Ising model on the ruby lattice, with J₁, J₂, J₃, J₄ and J₅

The infinite ruby lattice has sites (−1,−1), (2,−1), (1,1), (3,1), (−1,2), (1,3), repeated with periods (5,0) and (0,5), with metric R² = x² + xy + y². Each site has a spin σ = ±1, and H = Σ J σᵢσⱼ, counting each pair once, with couplings labelled by symmetry class.

class | R² | example | pairs per site
1 | 3 | (2,−1) to (1,1) | 1
2 | 4 | (1,1) to (3,1) | 1
3 | 7 | (4,−1) to (1,1) | 1
4 | 9 | (−2,1) to (1,1) | 1
5 | 12 | (−1,−1) to (1,1) | 1/2

Bound the ground-state energy per site, E₀, for (J₁, J₂, J₃, J₄, J₅) = (4, 3, −2, 2, 1), (6, −3, −1, 4, 1), (5, −4, 2, 1, −4), (12, 2, 12, 12, −7) and (−10, 2, −5, 5, 2).

With spatial averages C = ⟨σᵢσⱼ⟩, the energy per site is E = J₁C₁ + J₂C₂ + J₃C₃ + J₄C₄ + (1/2)J₅C₅. An inequality that holds in every state of a small cluster can be averaged over all the cluster's symmetry images. That makes it a linear constraint on these moments in any configuration, periodic or not. Below, a, b, c, … are the values on a cluster's sites, in order, and brackets give the classes of their pairs. Each step adds a constraint that the last optimum violates, and minimizes E again. The steps were picked from a wider search, with the final certificate known.

For (4, 3, −2, 2, 1), E = 4C₁ + 3C₂ − 2C₃ + 2C₄ + (1/2)C₅. Term by term, E ≥ −23/2 at the moments (C₁, C₂, C₃, C₄, C₅) = (−1, −1, 1, −1, −1).
On the triangle a (−2,1), b (1,1), c (−1,2) [ac, bc in class 1; ab in 4], ⟨(a+b+c)²⟩ = 3 + 4C₁ + 2C₄ ≥ 1, as the sum is odd, so L₁ = 1 + 2C₁ + C₄ ≥ 0. It was −2 at the last optimum; now linear programming gives E ≥ −15/2 at (−1, −1, 1, 1, −1).
On the equilateral triangle a (1,1), b (3,1), c (1,3) [all pairs in class 2], (a+b+c)² ≥ 1 gives L₂ = 1 + 3C₂ ≥ 0. It was −2; now E ≥ −11/2 at (−1, −1/3, 1, 1, −1).
On (2,−1), (1,1), (3,1) [ab in 1; bc in 2; ac in 3], (a+b−c)² ≥ 1 gives L₃ = 1 + C₁ − C₂ − C₃ ≥ 0. It was −2/3, but (−1/3, −1/3, 1, −1/3, −1) still reaches −11/2.
On (2,−1), (−2,1), (1,1) [ac in 1; bc in 4; ab in 5], (a+b+c)² ≥ 1 gives L₄ = 1 + C₁ + C₄ + C₅ ≥ 0. It was −2/3; now E ≥ −31/6 at (−1/3, −1/3, 1, −1/3, −1/3).
On a (1,−2), b (2,−1), c (−2,1), d (1,1), e (−1,2) [ab, bd, ce, de in 1; ac, ad, be, cd in 4; ae, bc in 5], ⟨(a+b+c+d+e)²⟩ = 5 + 8C₁ + 8C₄ + 4C₅ ≥ 1, so L₅ = 1 + 2C₁ + 2C₄ + C₅ ≥ 0. It was −2/3; now E ≥ −29/6 at (−1/3, −1/3, 1, −1/3, 1/3).
The certificate is E + 29/6 = L₁ + (4/3)L₂ + L₃ + (1/2)L₅ + (1 − C₃), in which no term is negative. From above, a search of periodic cells suggests σ = −1 only at (2,−1), (3,1), (−1,2), (1,3), (2,4), (3,6), with periods (5,0), (−5,10) (12-site cell). Per cell 8 of 12, 8 of 12, 0 of 12, 8 of 12 and 2 of 6 pairs are antiparallel, which matches the optimum, so E₀ = −29/6.
Relative to the ordering energy (a uniformly random configuration’s energy minus this one’s), 29/6, the gap went 138%, 55%, 14%, 14%, 6.9%, 0, and dropping one constraint reopens it to 6.9% (L₁), 55% (L₂), 14% (L₃) or 6.9% (L₅). For general couplings the multipliers are J₄ − J₅ on L₁, (J₁ + J₂ − 2J₄ + J₅)/3 on L₂, J₁ − 2J₄ + J₅ on L₃, J₅/2 on L₅ and 2J₄ − J₁ − J₃ − J₅ on (1 − C₃). Varying J₄ alone, the proof holds for 3/2 ≤ J₄ ≤ 5/2. Below 3/2 the structure is beaten by σ = −1 only where y ≡ 1, 4, 7, 8 mod 10 (12-site cell), with moments (−1, −1/3, 1/3, 1, −1).

For (6, −3, −1, 4, 1), E = 6C₁ − 3C₂ − C₃ + 4C₄ + (1/2)C₅. With L₁ to L₅, E ≥ −13/2 at (0, 1, 0, −1, 1).
On (1,−2), (−2,1), (1,1) [all pairs in class 4], (a+b+c)² ≥ 1 gives L₆ = 1 + 3C₄ ≥ 0. It was −2; now E ≥ −35/6 at (−1/3, 1, −1/3, −1/3, 1/3).
The certificate is E + 35/6 = 2L₁ + L₃ + (1/2)L₅ + (1/3)L₆ + 2(1 − C₂). Take σ = −1 only where 9x − y ≡ 1, 2, 3, 4, 6, 8, 17, 19 mod 20 (24-site cell). Per cell 16 of 24, 0 of 24, 16 of 24, 16 of 24 and 4 of 12 pairs are antiparallel, which matches the optimum, so E₀ = −35/6.
Relative to the ordering energy, 35/6, the gap went 11%, 0, and dropping one constraint reopens it to 29% (L₁), 23% (L₃), 5.7% (L₅) or 11% (L₆). As C₃ = −1/3 + (1/2)L₁ − L₃ − (1/6)L₆ + (1 − C₂), any configuration within ε of E₀ has −1/3 − ε ≤ C₃ ≤ −1/3 + (1/2)ε.

For (5, −4, 2, 1, −4), E = 5C₁ − 4C₂ + 2C₃ + C₄ − 2C₅. With L₁ to L₆, E ≥ −12 at (−1, 1, −1, 1, 1).
On the sites of L₄, (a−b+c)² ≥ 1 gives L₇ = 1 + C₁ − C₄ − C₅ ≥ 0. It was −2; now E ≥ −10 at (−1/3, 1, −1, −1/3, 1).
On the sites of L₃, (a−b+c)² ≥ 1 gives L₈ = 1 − C₁ − C₂ + C₃ ≥ 0. It was −2/3; now E ≥ −26/3 at (−1/3, 1, −1/3, −1/3, 1).
The certificate is E + 26/3 = (8/3)L₁ + (5/3)L₇ + 2L₈ + 2(1 − C₂) + (1/3)(1 − C₅). Take σ = −1 only where y ≡ 0 mod 2 (12-site cell). Per cell 8 of 12, 0 of 12, 8 of 12, 8 of 12 and 0 of 6 pairs are antiparallel, which matches the optimum, so E₀ = −26/3.
Relative to the ordering energy, 26/3, the gap went 38%, 15%, 0, and dropping one constraint reopens it to 13% (L₁), 38% (L₇) or 15% (L₈). The simpler choice of σ = −1 only where x ≡ 2, 4 mod 5 (6-site cell) has moments (−1, 1, −1, 1, −1), so the certificate's nonzero term is 1 − C₅ = 2, and it lies (1/3)·2 = 2/3 above the lower bound.

For (12, 2, 12, 12, −7), E = 12C₁ + 2C₂ + 12C₃ + 12C₄ − (7/2)C₅. With L₁ to L₈, E ≥ −145/6 at (−1/3, −1/3, −1, −1/3, 1).
On the sites of L₃, (a+b+c)² ≥ 1 gives L₉ = 1 + C₁ + C₂ + C₃ ≥ 0. It was −2/3; now E ≥ −137/6 at (−1/3, 1/3, −1, −1/3, 1).
On a (1,3), b (3,1), c (2,−1), d (−1,2) [ab in 2; bc, da in 3; cd in 4], one of a = b, b ≠ c, c ≠ d, d ≠ a must fail. Their failure rates obey (1 − C₂)/2 + 2(1 + C₃)/2 + (1 + C₄)/2 ≥ 1, or L₁₀ = 2 − C₂ + 2C₃ + C₄ ≥ 0. It was −2/3; now E ≥ −371/18 at (−1/3, 1/9, −7/9, −1/3, 1).
On a (2,−1), b (4,−1), c (1,1), d (3,1), e (−1,2), f (4,2), g (2,4) [ac, bd, ce, df in 1; ab, cd, fg in 2; ad, bc, dg in 3; ae, bf in 4; cf, cg, de in a further class 6, with R² = 13; af, be, bg, eg in a further class 7, with R² = 19; ag, ef in a further class 8′, with R² = 25], ⟨(a+2b+c+2d−e+f+g)²⟩ = 13 + 12C₁ + 10C₂ + 12C₃ + 2C₄ ≥ 1, so L₁₁ = 6 + 6C₁ + 5C₂ + 6C₃ + C₄ ≥ 0. It was −4/9; now E ≥ −121/6 at (−1/3, 1/6, −3/4, −1/3, 1).
On a (2,−1), b (4,−1), c (1,1), d (3,1), e (−1,2), f (1,3), g (−1,4), add these lines, whose means follow the arrows:
  ac + bd + ce + fg → 4C₁
  ab + eg − df → C₂
  2(ad + ef) + bc + cg → 6C₃
  3ae → 3C₄
  af + de − (bf + dg) → 0, in class 6
Over 2⁷ states the least sum is −6, so L₁₂ = 6 + 4C₁ + C₂ + 6C₃ + 3C₄ ≥ 0. It was −2/3; now E ≥ −113/6 at (−1/3, 0, −11/18, −1/3, 1).
The certificate is E + 113/6 = 2L₁ + (4/3)L₆ + 2L₁₂ + (7/2)(1 − C₅). Take σ = −1 only at (−1,−3), (1,−2), (−3,−1), (−1,−1), (1,1), (3,1), (−1,2), (1,3), (−3,4), (4,4), (3,6), (6,6), with periods (10,0), (0,10) (24-site cell). Per cell 16 of 24, 8 of 24, 20 of 24, 16 of 24 and 0 of 12 pairs are antiparallel, and the moments are (−1/3, 1/3, −2/3, −1/3, 1), so E₀ = −113/6.
Relative to the ordering energy, 113/6, the gap went 28%, 21%, 9.4%, 7.1%, 0, and dropping one constraint reopens it to 0.59% (L₁), 14% (L₆) or 7.1% (L₁₂). The simpler choice of σ = −1 only where 4x + y ≡ 0, 3, 7 mod 10 (12-site cell) has moments (−1/3, −1/3, −1/3, −1/3, 1), so the certificate's nonzero term is L₁₂ = 4/3, and it lies 2·(4/3) = 8/3 above the lower bound.

For (−10, 2, −5, 5, 2), E = −10C₁ + 2C₂ − 5C₃ + 5C₄ + C₅. With L₁ to L₁₂, E ≥ −55/3 at (1, −1/3, 1, −1/3, −1).
On the sites of L₁, (a+b−c)² ≥ 1 gives L₁₃ = 1 − 2C₁ + C₄ ≥ 0. It was −4/3; now E ≥ −35/3 at (1, −1/3, 1, 1, −1).
On the sites of L₃, (b+c−a)² ≥ 1 gives L₁₄ = 1 − C₁ + C₂ − C₃ ≥ 0. It was −4/3; now E ≥ −31/3 at (1/3, 1/3, 1, −1/3, −1).
On the sites of L₁₀, one of a = b, b = c, c ≠ d, d = a must fail. Their failure rates obey (1 − C₂)/2 + 2(1 − C₃)/2 + (1 + C₄)/2 ≥ 1, or L₁₅ = 2 − C₂ − 2C₃ + C₄ ≥ 0. It was −2/3; now E ≥ −29/3 at (1/3, 1/9, 7/9, −1/3, −1).
On the sites of L₁₁, ⟨(a+2b−c−2d−e+f+g)²⟩ = 13 − 12C₁ + 10C₂ − 12C₃ + 2C₄ ≥ 1, so L₁₆ = 6 − 6C₁ + 5C₂ − 6C₃ + C₄ ≥ 0. It was −4/9; now E ≥ −113/12 at (1/3, 1/6, 3/4, −1/3, −1).
On a (2,−1), b (4,−1), c (−2,1), d (1,1), e (3,1), f (−1,2), g (1,3), k (−1,4), add:
  −be − 2(ad + df + gk) → −7C₁
  2fk + ab + dg − eg → 3C₂
  −(ae + bd) − 2(dk + fg) → −6C₃
  2af → 2C₄
  ac → C₅
  bg + ek − (ag + ck) → 0, in class 6
Over 2⁸ states the least sum is −7, so L₁₇ = 7 − 7C₁ + 3C₂ − 6C₃ + 2C₄ + C₅ ≥ 0. It was −1; now E ≥ −26/3 at (1/3, 1/3, 2/3, −1/3, −1).
The certificate is E + 26/3 = (7/24)L₆ + (19/8)L₁₃ + (1/4)L₁₅ + (3/4)L₁₇ + (1/4)(1 + C₅). Take σ = −1 only at (4,−3), (2,−1), (4,−1), (1,1), (3,1), (−1,2), (4,2), (1,3), (−1,4), (2,4), (3,6), (6,6), with periods (10,0), (0,10) (24-site cell). Per cell 8 of 24, 8 of 24, 4 of 24, 16 of 24 and 12 of 12 pairs are antiparallel, which matches the optimum, so E₀ = −26/3.
Relative to the ordering energy, 26/3, the gap went 112%, 35%, 19%, 12%, 8.7%, 0, and dropping one constraint reopens it to 0.38% (L₆), 27% (L₁₃), 1.3% (L₁₅) or 8.7% (L₁₇). For general couplings the multipliers are (4J₁ + 6J₂ + J₃ + 8J₄)/24 on L₆, (7J₃ − 12J₁ − 14J₂)/24 on L₁₃, (−2J₂ − J₃)/4 on L₁₅, (2J₂ − J₃)/12 on L₁₇ and (J₃ + 6J₅ − 2J₂)/12 on (1 + C₅). Varying J₄ alone, the proof holds for J₄ ≥ 33/8.

The searches whose results were kept took 0.6 s.